Density-matrix conditions for a 10-site piece of the triangular lattice in the attractive Hubbard model

The sites, with one orbital each, lie on a triangular grid:

     1
   2   3
 4   5   6   7   8
           9  10

The 16 nearest-neighbour bonds are 1–2–3, 4–5–6–7–8, 9–10, 1–3, 2–4, 2–5, 3–5, 3–6, 6–9, 7–9, 7–10 and 8–10. The Hamiltonian is H = −t Σ hᵢⱼ + U Σ nᵢ↑nᵢ↓, where hᵢⱼ = Σσ (c†ᵢσ cⱼσ + h.c.) hops along a bond. Here t = 1 and U = −2, so energies are in units of t.

We bound E₀, the lowest energy of this finite lattice model with nine electrons and any spin, by minimizing ⟨H⟩ under conditions that every two-electron density matrix obeys. The dual solutions are verified in interval arithmetic.

Bounds are rounded outwards (lower ones down, upper ones up). Gaps, gains and their percentages come from the printed numbers.

The one-electron levels are −3.436, −2.721, −0.798, −0.618, 0.146, 0.832, 1.423, 1.554, 1.618 and 2, so nine free electrons leave an open shell, with one in the orbital at 0.146. The best determinant found gives E₀ ≤ −19.181 and a Lanczos vector of spin 1/2 over 52,920 determinants gives E₀ ≤ −19.616, a correlation energy of 0.435.

Averaged over spin rotations and the symmetry (1↔4, 3↔5), the one- and two-electron density matrices have 1526 distinct entries, which fix ⟨H⟩ and are tied by ⟨Σnᵢ⟩ = 9 and ⟨c†c(Σnᵢ − 9)⟩ = 0. Condition D asks for ⟨A†A⟩ ≥ 0 for every combination A of products cc, which gives blocks of 55 singlet and 45 triplet pairs. Alone, it lets all 36 electron pairs take the ground state of two electrons with the one-body terms divided by 8. That energy is at least −2.1302 for a singlet and −0.7697 for a triplet, so E₀ ≥ 36×(−2.1302) = −76.6872. This puts 3.69 electrons in one orbital.

Q does the same for c†c†, and G for c†c less a constant, with 100 charge and 100 spin operators. T1 and T2 ask for ⟨A†A + AA†⟩ ≥ 0 with A made of ccc or of c†cc, in which three-electron terms cancel. Here their terms lie on at most two sites or on one of the 25 connected triples. Symmetry splits the blocks further.

conditions | largest block | seconds | E₀ ≥ | gap/correlation energy
DQ | 39 | 2.0 | −73.349 | 12352%
DG | 68 | 3.5 | −20.095 | 110%
DQG | 68 | 4.1 | −20.001 | 89%
DQG + T1 | 93 | 5.6 | −19.964 | 80%
DQG + T2 terms within a bond | 77 | 4.0 | −20.001 | 89%
DQG + T2 terms on any two sites | 188 | 5.5 | −19.953 | 77%
DQG + T1 + T2 | 287 | 13 | −19.846 | 53%

The optima found violate the missing conditions by these lowest eigenvalues, for A with a unit vector of coefficients over distinct products of spin orbitals.

optimum | Q (singlet, triplet) | G (charge, spin) | T1 (spin ½, 3/2) | T2 (spin ½, 3/2)
D | −1.7, −1.6 | −8.0, −13 | −2.3, −2.2 | −13, −13
DQ | imposed | −3.5, −3.5 | −0.49, −0.45 | −3.5, −3.5
DG | −0.13, −0.045 | imposed | −0.032, −0.018 | −0.040, −0.014
DQG | imposed | imposed | −0.015, −0.012 | −0.023, −0.016
DQG + T1 | imposed | imposed | imposed | −0.017, −0.013

A most violated T2 operator at the DQG optimum has 3%, 60% and 37% of its weight on one, two and three sites. Of the 0.155 that T1 and T2 gain together, T1 alone brings 24% and T2 within bonds 0%. Taking one block out of DQG lowers its unrounded bound by 53.154 for G's spin block, 0.048 for G's charge block, 0.044 for D's triplets, 0.044 for Q's singlets, 0.021 for Q's triplets and 0.019 for D's singlets. Some of the uncertified optimal moments compare with the symmetry-averaged trial state's as follows.

moment | DQ | DQG | all five | trial state
⟨n₁⟩ | 0.935 | 1.185 | 1.182 | 1.214
⟨n₂⟩ | 0.863 | 0.719 | 0.714 | 0.688
⟨n₃⟩ | 0.868 | 0.797 | 0.800 | 0.786
⟨n₆⟩ | 0.858 | 1.052 | 1.044 | 1.026
⟨n₇⟩ | 0.884 | 0.603 | 0.599 | 0.571
⟨n₁↑n₁↓⟩ | 3.730 | 0.448 | 0.443 | 0.430
⟨n₂↑n₂↓⟩ | 3.438 | 0.203 | 0.187 | 0.154
⟨n₃↑n₃↓⟩ | 3.453 | 0.239 | 0.228 | 0.195
⟨n₆↑n₆↓⟩ | 3.403 | 0.357 | 0.340 | 0.304
⟨n₇↑n₇↓⟩ | 3.521 | 0.150 | 0.134 | 0.109
⟨h₁₂⟩ | 0.117 | 1.001 | 0.997 | 1.025
⟨h₁₃⟩ | 0.100 | 1.087 | 1.071 | 1.137
⟨h₂₃⟩ | 0.085 | 0.682 | 0.686 | 0.690
⟨h₃₅⟩ | 0.107 | 0.648 | 0.664 | 0.660
⟨h₃₆⟩ | 0.138 | 0.866 | 0.872 | 0.864
⟨S₁·S₂⟩ | −0.006 | −0.071 | −0.072 | −0.079
⟨S₁·S₃⟩ | −0.004 | −0.081 | −0.081 | −0.091
⟨S₂·S₃⟩ | −0.003 | −0.035 | −0.040 | −0.041
⟨S₃·S₅⟩ | −0.005 | −0.030 | −0.036 | −0.036
natural occupation 4 | 1.000 | 1.877 | 1.848 | 1.939
natural occupation 5 | 1.000 | 0.993 | 1.012 | 1.006
natural occupation 6 | 0.946 | 0.111 | 0.134 | 0.057

As U varies, the first three rungs give these lower bounds.

U | best determinant | trial spin | E₀ ≤ | DQ | DG | DQG | last gap/correlation energy
−4 | −24.017 | 1/2 | −25.269 | −145.110 | −26.630 | −26.503 | 99%
1 | −12.989 | 1/2 | −13.106 | −13.582 | −13.191 | −13.178 | 62%
2 | −11.017 | 1/2 | −11.478 | −12.761 | −11.783 | −11.742 | 57%
4 | −7.488 | 1/2 | −8.977 | −11.837 | −9.922 | −9.837 | 58%
8 | −4.887 | 1/2 | −6.467 | −11.045 | −8.320 | −8.187 | 109%
16 | −3.347 | 1/2 | −4.913 | −10.493 | −7.437 | −7.177 | 145%